Bounds on ground-state correlations in the Emery model on the CuO chain

Spin-½ holes move on an infinite one-dimensional lattice with sites A and B in each cell. A is copper, and the rest oxygen. Each cell's bonds, with the far end's cell offset in brackets, are A–B, B–A(1). Each site has two bonds.

  H = Σ_bonds [−t T_ij + V n_i n_j] + Σ_sites [U d_i + ε n_i],

with T_ij = Σ_σ (c†_iσ c_jσ + h.c.), n_i = n_i↑ + n_i↓ and d_i = n_i↑ n_i↓. Here t = 1 and V = 1; U = 10, ε = 0 on A; U = 3, ε = 2 on B. There are n = 1/2 holes per site, or 1 per cell, and e is the ground-state energy per site. What can be proved about ⟨n(B0)⟩ and ⟨d(B0)⟩ and about other local means, in any ground state averaged over the translations and point symmetries of H? Sites are named by position, so B1 is site B of cell 1.

Bounds and proved ranges are rounded outwards (lower ends down, upper ends up). Percentages and ratios come from the printed numbers.

Averaging also over spin rotations changes none of the means bounded here. The state's expectation values (moments) have the given density, and obey four more kinds of constraint. Minimizing and maximizing a mean over all symmetric moments that do so is a semidefinite program, whose dual certifies the range.

Positivity: ⟨O†O⟩ ≥ 0 for every O on one bond, and for all linear combinations of the following. Operators are taken from windows: those of radius 0 to 5, counted in bonds, around the site B0 hold 1, 3, 5, 7, 9 and 11 sites. The largest supplies c_i; b_i. That of radius 3 supplies S_i; {n_i, n_i²}; c_i c_i; c†_i c_j; c_i c_j; ñ_i c_j; S_i c_j; c†_i c_j c_j; S_i S_j; S_i c_l. Here a pair i, j is a bond; l is two bonds from i; ñ_i = n_i − 1; b_iσ = (2n_i,−σ − 1)c_iσ; S is the spin. Adjoints and all spin components are included. Positivity is also imposed for all O on the sites A0 B0 A1 and B0 A1 B1. These involve 717 moments and give e ≥ −0.31213.

Energy: a ground state lies below every trial state. Uncorrelated sites, filled at random so as to minimize just the on-site terms, have energy 0. A Hartree–Fock state in a doubled cell (local spins up to 0.42, hardly any net spin) gives e ≤ −0.29115. Matrix-product states of bond dimension 16, 40 and 100 give e ≤ −0.30274, −0.30292 and −0.30294. So the moments' energy is held below −0.30294.

Stationarity: ⟨[H, O]⟩ = 0 for every number-conserving O. A search among O of low degree gave 15 independent equations with no new moments, raising the bound to −0.31191. An example follows. We write X_ij = Σ_σ (c†_iσ c_jσ + h.c.) n_i,−σ.
O = Σ_σ c†_iσ c_jσ − h.c., with i = B1, j = A1, gives after merging equivalent terms
  −2⟨n(A1)⟩ + 2⟨n(B1)⟩ + 2⟨T(A1,B1)⟩ − 9⟨X(A1,B1)⟩ + 2⟨X(B1,A1)⟩ − ⟨T(A1,A2)⟩ + ⟨T(B0,B1)⟩ + ⟨n(A1) T(B1,A2)⟩ − ⟨n(B0) T(A1,B1)⟩ = 0.
From the best trial state's unrounded means these terms are about −1.67, 0.33, 1.11, −0.20, 0.10, −0.22, 0.18, 0.43 and −0.06, which cancel to two decimals. Without stationarity, the moments found at the lowest and highest ⟨n(B0)⟩ make it −0.35 and 0.38.

Stability: the state is a ground state of H − μN for some chemical potential μ, so ⟨O†[H − μN, O]⟩ ≥ 0. This is imposed for linear combinations of one-site operators from the window of radius 3. Since μ is unknown, they have to conserve N. For Hermitian O it is the sum rule ⟨[O, [H, O]]⟩ ≥ 0:
  O = d(B0) gives 2⟨X(B0,A0)⟩ ≥ 0;
  O = n(B0) gives 2⟨T(A0,B0)⟩ ≥ 0.

The table has the proved ranges as constraints are added, and then as some are weakened again.
constraints | ⟨n(B0)⟩ | ⟨d(B0)⟩ | seconds
single bonds and energy | 0.0282 to 0.6507 | 0.0000 to 0.0779 | <0.1
positivity and energy | 0.1248 to 0.2421 | 0.0008 to 0.0171 | 3
+ stationarity | 0.1558 to 0.2039 | 0.0041 to 0.0102 | 3
+ stability | 0.1558 to 0.2039 | 0.0041 to 0.0102 | 3
all four, with the mean-field ceiling −0.29115 | 0.1430 to 0.2216 | 0.0021 to 0.0137 | 3
no energy ceiling | 0.1031 to 0.8844 | 0.0000 to 0.3665 | 3
no energy ceiling and no stability | 0.0374 to 0.9272 | 0.0000 to 0.4214 | 2
For ⟨n(B0)⟩, stationarity narrows the range by 59%. With no ceiling it is 16 times as wide, and there stability cuts 12% of the range. For ⟨d(B0)⟩, stationarity narrows the range by 63%. With no ceiling it is 60 times as wide, and there stability cuts 13% of the range.

With all constraints, and P_ij = c†_i↑ c†_i↓ c_j↓ c_j↑ + h.c., the proved ranges are these, beside uncertified values.
mean | bonds apart | proved range | best trial state | mean field
⟨n(B0)⟩ | 0 | 0.1558 to 0.2039 | 0.1642 | 0.1482
⟨n(A0)⟩ | 0 | 0.796 to 0.845 | 0.836 | 0.852
⟨d(B0)⟩ | 0 | 0.0041 to 0.0102 | 0.0063 | 0.0055
⟨d(A0)⟩ | 0 | 0.0014 to 0.0047 | 0.0020 | 0.0016
⟨T(A0,B0)⟩ | 1 | 0.538 to 0.616 | 0.554 | 0.519
⟨T(A0,A1)⟩ | 2 | 0.172 to 0.375 | 0.221 | 0.112
⟨T(B0,B1)⟩ | 2 | 0.147 to 0.249 | 0.182 | 0.155
⟨T(A0,B1)⟩ | 3 | −0.016 to 0.156 | 0.064 | 0.026
⟨S(A0)·S(B0)⟩ | 1 | −0.047 to −0.020 | −0.034 | −0.018
⟨S(A0)·S(A1)⟩ | 2 | −0.371 to −0.153 | −0.306 | −0.181
⟨S(B0)·S(B1)⟩ | 2 | −0.027 to 0.004 | −0.006 | −0.002
⟨n(A0) n(B0)⟩ | 1 | 0.062 to 0.082 | 0.068 | 0.063
⟨n(A0) n(A1)⟩ | 2 | 0.634 to 0.721 | 0.700 | 0.724
⟨n(B0) n(B1)⟩ | 2 | 0.008 to 0.066 | 0.024 | 0.016
⟨n(A0) n(B1)⟩ | 3 | 0.104 to 0.196 | 0.135 | 0.126
⟨P(A0,B0)⟩ | 1 | 0.0027 to 0.0097 | 0.0052 | 0.0042

The sign of the spin correlation is antiferromagnetic for ⟨S(A0)·S(B0)⟩ and ⟨S(A0)·S(A1)⟩, and left open for ⟨S(B0)·S(B1)⟩. The ranges prove, for instance, ⟨n(A0)⟩ > ⟨n(B0)⟩, ⟨S(B0)·S(B1)⟩ > ⟨S(A0)·S(A1)⟩ and ⟨n(A0) n(A1)⟩ > ⟨n(B0) n(B1)⟩. They exclude the mean-field value of ⟨n(B0)⟩, ⟨n(A0)⟩, ⟨T(A0,B0)⟩, ⟨T(A0,A1)⟩, ⟨S(A0)·S(B0)⟩ and ⟨n(A0) n(A1)⟩. The energy itself is known to 3.0% of the 0.30294 gained over the uncorrelated sites: −0.31191 ≤ e ≤ −0.30294.